Temple's bound for He₂H₇¹⁰⁺ as a piece of the square lattice

Nuclei 1–9, of charges 2, 1, 1, 1, 1, 1, 1, 2, 1, are fixed in the xy plane at (0,1), (1,0), (1,1), (1,2), (1,3), (2,3), (3,3), (3,4) and (4,3), in units of 0.8. An electron in ℝ³, at distances r₁, …, r₉ from them, has H = −½Δ − 2/r₁ − 1/r₂ − … − 1/r₇ − 2/r₈ − 1/r₉ in atomic units. We enclose its ground energy E from a trial function's mean ⟨H⟩ and variance σ².

Bounds are rounded outwards (lower ones down, upper ones up), and gaps come from the printed numbers. Each basis's ⟨H⟩ and Eckart's numerator are rounded up, and ρ and Eckart's denominator down.

The point group C₂v makes the sites within {1,8}, {2,9}, {3,7} and {4,6} equivalent. The distances, which the sums use unrounded, are
site | to 1,8 | to 2,9 | to 3,7 | to 4,6 | to 5 | others' charge/distance, summed | ⟨H⟩ in its 1s orbital
1 | 3.39 | 1.13, 3.58 | 0.8, 2.88 | 1.13, 2.26 | 1.79 | 5.23 | −7.04
2 | 1.13, 3.58 | 3.39 | 0.8, 2.88 | 1.6, 2.53 | 2.4 | 5.66 | −5.21
3 | 0.8, 2.88 | 0.8, 2.88 | 2.26 | 0.8, 1.79 | 1.6 | 7.67 | −6.21
4 | 1.13, 2.26 | 1.6, 2.53 | 0.8, 1.79 | 1.13 | 0.8 | 7.61 | −6.47
5 | 1.79 (×2) | 2.4 (×2) | 1.6 (×2) | 0.8 (×2) | – | 6.82 | −6.08

The ground state has no node, so the group leaves it unchanged, and all trial functions below are invariant too. If ρ is at most the next level of that symmetry, then ⟨(H−E)(H−ρ)⟩ ≥ 0, so E ≥ ⟨H⟩ − σ²/(ρ − ⟨H⟩) once ⟨H⟩ < ρ. Birman–Schwinger with N Sturmian shells on each of the 9 sites and a bounded tail certifies these floors under the first three such levels:
N | lowest | second | third | time
2 | −12.8 | −10.6 | −10.1 | 20 ms
4 | −8.87 | −7.52 | −6.52 | 30 ms
6 | −8.20 | −6.95 | −5.85 | 70 ms
8 | −8.08 | −6.76 | −5.72 | 0.3 s
11 | −8.043 | −6.694 | −5.665 | 2.1 s
So take ρ = −6.7.

As a first trial function u, add up
10e^(−3rᵢ²) for i = 1,8;
2e^(−3rᵢ²) for i = 2,9;
−2e^(−0.4rᵢ²) + 8e^(−3rᵢ²) for i = 3,7;
5e^(−0.4rᵢ²) + 10e^(−3rᵢ²) for i = 4,6;
−4e^(−0.4r₅²) + 4e^(−3r₅²).
With T = −½Δ and V = T − H, normalized u has ⟨T⟩ = 2.04, ⟨V⟩ = 9.91, ‖Tu‖² = 10.28, 2⟨Tu,Vu⟩ = 49.88 and ⟨V²⟩ = 105.92. So ⟨H⟩ is in [−7.88, −7.87] and σ² = ‖Hu‖² − ⟨H⟩² ≈ 10.28 − 49.88 + 105.92 − 61.95, from unrounded integrals, is at most 4.38, which gives E ≥ −7.88 − 4.38/1.17 ≥ −11.7.

Now give each site Gaussians with exponents 0.08×2.5ʲ, j = 0–31 for s, 1–10 for p, 1–6 for d and 2–4 for f, and keep their combinations of that symmetry; the interval integrals take 33 s. Temple uses the Ritz vector, and Lehmann's bound is Temple's maximized over the basis, which grows in j or in angular momentum, whichever gives the smaller σ². The split is the percentage of σ² within 0.06 of a site, from 0.06 to 0.6, and beyond 0.6 (uncertified).
basis | size | ⟨H⟩ | σ² ≤ | split | Temple | Lehmann | its gap/(−E)
s, j≤3 | 20 | −7.861 | 3.17 | 34/53/13 | −10.60 | −9.99 | 27%
s, j≤6 | 35 | −8.006 | 1.90 | 78/20/2 | −9.47 | −8.85 | 11%
s, j≤10 | 55 | −8.009 | 0.531 | 62/32/6 | −8.42 | −8.28 | 3.4%
s, j≤15 | 80 | −8.009 | 0.242 | 17/69/14 | −8.20 | −8.15 | 1.8%
sp, j≤15 | 170 | −8.0260 | 0.0522 | 71/21/8 | −8.066 | −8.059 | 0.41%
sp, j≤20 | 195 | −8.0260 | 0.0192 | 21/57/22 | −8.041 | −8.040 | 0.17%
spd, j≤20 | 279 | −8.02668 | 0.00401 | 92/6/2 | −8.0298 | −8.0296 | 0.036%
spd, j≤25 | 304 | −8.026689 | 0.000709 | 55/33/12 | −8.02723 | −8.02718 | 0.0061%
spd, j≤31 | 334 | −8.026689 | 0.000360 | 11/66/23 | −8.02697 | −8.02693 | 0.0030%
spdf, j≤31 | 388 | −8.026694 | 0.000193 | 18/66/16 | −8.02684 | −8.02683 | 0.0017%
In the last row Temple's bound is 0.000193/1.33 ≈ 0.00015 under ⟨H⟩, and beats the Sturmian floor −8.043.

Raising the top exponent from 7.3×10⁶ to 7.1×10⁸ divides σ² by 5.7 and lifts Temple's bound by 0.0026, while the unrounded ⟨H⟩ moves by less than 10⁻⁹. A missing cusp costs variance in proportion to (charge × ψ)² at the site. The best ψ has |ψ| = 0.70 at {1,8}, |ψ| = 0.17 at {2,9}, |ψ| = 0.56 at {3,7}, |ψ| = 0.62 at {4,6} and |ψ| = 0.41 at {5}, which, counting every site, predicts shares of 71%, 1%, 11%, 14% and 3%; within 0.06 of the sites, the row spd, j≤20 has 71%, 1%, 11%, 14% and 3% (rounded to total 100%). In the row s, j≤6, Lehmann's vector cuts Temple's error, measured from −8.026694, 1.8-fold although only 83% of it is the wanted state; 16% is the last row's second Ritz state, at −6.66.

Leaving out some of the 388 functions moves the two unrounded bounds as follows:
left out | ⟨H⟩ rises by | Lehmann falls by
j>10 | 1.7×10⁻⁵ | 0.15
exponents up to 0.2 | 1.5×10⁻⁶ | 1.2×10⁻⁵
p | 0.00052 | 0.015
d | 0.00035 | 0.0058
f | 4.7×10⁻⁶ | 9.8×10⁻⁵
those on {1,8} | 0.037 | 0.032
those on {2,9} | 0.00060 | 0.011
those on {3,7} | 0.0061 | 0.096
those on {4,6} | 0.0081 | 0.058
those on {5} | 0.0015 | 0.011

The second level's floor from N = 2, −10.6, is under E itself and can't serve as ρ. With ρ = −7.52 from N = 4, Temple's last gap would be 0.00038 in place of 0.00015. Ignoring symmetry, ρ couldn't exceed the first excited level, about −7.689 (uncertified), which would widen the gap at least 3.9-fold. Lehmann's method with two levels under ρ = −5.67 gives E ≥ −8.02677. Its floor for the second level of this symmetry, with the second Ritz value, puts that level in [−6.66170, −6.66150], which is [1.36499, 1.36527] above E. By Eckart's inequality, at most (⟨H⟩ − E)/(ρ − E) ≤ 7.6×10⁻⁵/1.32 ≤ 5.8×10⁻⁵ of the last Ritz vector's squared norm lies outside the true state. Altogether −8.02677 ≤ E ≤ −8.026694.